Ground-state bootstrap of a loop of three Josephson junctions

Superconducting islands 1 and 2 and the ground, 0, are joined by the junctions 1–0 (area 0.5), 1–2 (flux phase π) and 2–0. A junction of the default area, 1, has capacitance C and Josephson energy 6, in units of e²/2C. H = 4nᵀc⁻¹n + V, where c is the capacitance matrix in units of C, nⱼ = −i ∂/∂φⱼ counts Cooper pairs, with no cut-off, and
  V = −3 cos φ₁ − 6 cos φ₂ + 6 cos(φ₁ − φ₂).
Bound the ground energy E₀ on both sides.

Bounds, including derived ones, are rounded outwards (lower ones down, upper ones up). Gaps and growth factors come from the printed numbers.

Here c = [1.5, −1; −1, 2], so the charging energy is 4n₁² + 4n₁n₂ + 3n₂². The ground state is invariant under (φ₁, φ₂) → (−φ₁, −φ₂). For an angle θ, write i[H, θ] = 2κm with [θ, m] = i, and V′ = i[m, V]. The stationarity of m sin tθ is the recursion 2κt⟨m cos tθ m⟩ = ⟨V′ sin tθ⟩ − ½κt³⟨cos tθ⟩. For instance, at t = 1:
  θ = φ₁: κ = 4, m = n₁ + 0.5n₂, V′ = 3 sin φ₁ + 3 sin φ₂ − 3 sin(φ₁ − φ₂)
    ⟨m cos θ m⟩ = (3 − 4⟨cos φ₁⟩ − 3⟨cos φ₂⟩ − 3⟨cos 2φ₁⟩ − 3⟨cos(φ₁ + φ₂)⟩ + 3⟨cos(φ₁ − φ₂)⟩ + 3⟨cos(2φ₁ − φ₂)⟩)/16
  θ = φ₁ − φ₂: κ = 3, m = (2n₁ − n₂)/3, V′ = 2 sin φ₁ − 2 sin φ₂ − 6 sin(φ₁ − φ₂)
    ⟨m cos θ m⟩ = (−6 + 2⟨cos φ₁⟩ + 2⟨cos φ₂⟩ − 3⟨cos(φ₁ − φ₂)⟩ − 2⟨cos(2φ₁ − φ₂)⟩ − 2⟨cos(φ₁ − 2φ₂)⟩ + 6⟨cos(2φ₁ − 2φ₂)⟩)/12
  θ = φ₂: κ = 3, m = (2n₁ + 3n₂)/3, V′ = 2 sin φ₁ + 6 sin φ₂ + 2 sin(φ₁ − φ₂)
    ⟨m cos θ m⟩ = (6 − 2⟨cos φ₁⟩ − 3⟨cos φ₂⟩ − 2⟨cos(φ₁ + φ₂)⟩ + 2⟨cos(φ₁ − φ₂)⟩ − 6⟨cos 2φ₂⟩ + 2⟨cos(φ₁ − 2φ₂)⟩)/12

For a real periodic F, H is the local energy ε = (H exp F)/exp F plus a positive form in the operators ∂ⱼ − ∂ⱼF. Take
  F = 0.24 cos φ₁ + 0.78 cos φ₂ − 0.78 cos(φ₁ − φ₂)
  ∂₁F = −0.24 sin φ₁ + 0.78 sin(φ₁ − φ₂)
  ∂₂F = −0.78 sin φ₂ − 0.78 sin(φ₁ − φ₂)
  ε = −1.9404 − 1.4316 cos φ₁ − 3.2856 cos φ₂ + 0.1152 cos 2φ₁ + 0.3744 cos(φ₁ + φ₂) + 3.2856 cos(φ₁ − φ₂) + 0.9126 cos 2φ₂ − 0.3744 cos(2φ₁ − φ₂) − 0.6084 cos(φ₁ − 2φ₂) + 0.9126 cos(2φ₁ − 2φ₂)
A sum of squares proves ε ≥ −5.59, so E₀ ≥ −5.59. With more harmonics,
  F = 0.23 cos φ₁ + 0.99 cos φ₂ − 0.99 cos(φ₁ − φ₂) − 0.04 cos 2φ₂ + 0.02 cos(φ₁ − 2φ₂) − 0.04 cos(2φ₁ − 2φ₂)
  ε = −3.0669 − 1.0871 cos φ₁ − 2.2578 cos φ₂ + 0.0994 cos 2φ₁ + 0.3762 cos(φ₁ + φ₂) + 2.2578 cos(φ₁ − φ₂) + 0.99015 cos 2φ₂ − 0.3762 cos(2φ₁ − φ₂) − 0.0368 cos(φ₁ + 2φ₂) − 0.7465 cos(φ₁ − 2φ₂) − 0.2376 cos 3φ₂ + 0.99015 cos(2φ₁ − 2φ₂) + 0.1584 cos(φ₁ − 3φ₂) + 0.0096 cos 4φ₂ − 0.0368 cos(3φ₁ − 2φ₂) − 0.1584 cos(2φ₁ − 3φ₂) − 0.0064 cos(φ₁ − 4φ₂) + 0.2376 cos(3φ₁ − 3φ₂) + 0.008 cos(2φ₁ − 4φ₂) − 0.0064 cos(3φ₁ − 4φ₂) + 0.0096 cos(4φ₁ − 4φ₂)
Now ε ≥ −5.29, so E₀ ≥ −5.29.

At level L, an operator O combines products of up to L of V's exponentials, and of up to L − 1 with one nⱼ. Every state has ⟨O†O⟩ ≥ 0, and the ground state is stationary and has ⟨O†[H, O]⟩ ≥ 0 too. The least and greatest ⟨H⟩ that they allow bound E₀, by exactly checked semidefinite duals. The gap is from the lower bound to the best trial energy, relative to the zero-point energy, E₀ − min V ≈ 4.04.

L | operators | lower, from ⟨O†O⟩ alone | lower | upper | gap | seconds
1 | 9 | −5.64 | −5.43 | none | 0.12 | 0.07
2 | 33 | −5.027 | −4.9646 | −3.80 | 0.0014 | 0.4
3 | 75 | −4.971 | −4.958884 | −4.68 | 6.2×10⁻⁶ | 5

Trial states give E₀ ≤ −3.50 (a product state) and E₀ ≤ −4.958859 (all |nⱼ| ≤ 15). The bootstrap's upper bound can't pass about −4.84, the ground energy with n shifted by (0.5, 0), whose commutators are the same. With constraints left out at level 2:

restriction | lower | distance from the best trial energy grows by
no exponential multiplies an nⱼ | −5.09 | ×23
only multiples of one term's angle | −4.971 | ×2.1
⟨O†[H, O]⟩ ≥ 0 only at level 1, stationarity kept | −5.021 | ×11
no product of two exponentials | −5.053 | ×16
no new operator uses φ₁ − φ₂ | −5.047 | ×15

The constraints bound other means too. The last two columns are uncertified.

mean of | certified at level 2, with ⟨H⟩ ≤ the trial energy | an optimum of ⟨O†O⟩ ≥ 0 at level 1 | product state
cos φ₁ | [−0.386, −0.347] | −0.29 | −0.37
cos(φ₁ − φ₂) | [−0.675, −0.642] | −0.66 | −0.29
cos φ₂ | [0.642, 0.675] | 0.66 | 0.78
n₁² | [0.279, 0.318] | 0.22 | 0.074
n₁n₂ | [−0.348, −0.309] | −0.25 | 0 within 10⁻⁴
n₂² | [0.633, 0.680] | 0.51 | 0.51

The mean of −3 cos φ₁ is provably positive, so that term is frustrated. O = 0.5 sin φ₁ − sin φ₂ + sin(φ₁ − φ₂) has zero mean, ⟨O[H, O]⟩ ≤ 4.762 and ⟨O²⟩ ≥ 1.602, so E₁ − E₀ ≤ 2.973 (diagonalization gives 2.572). With a flux phase of 0 on junction 1–2 instead, level 2 and a trial state put E₀ in [−8.519, −8.506], lower by at least 3.54. With a flux phase of π/2 on junction 1–2 instead, level 2 and a trial state put E₀ in [−7.226, −7.215], lower by at least 2.25.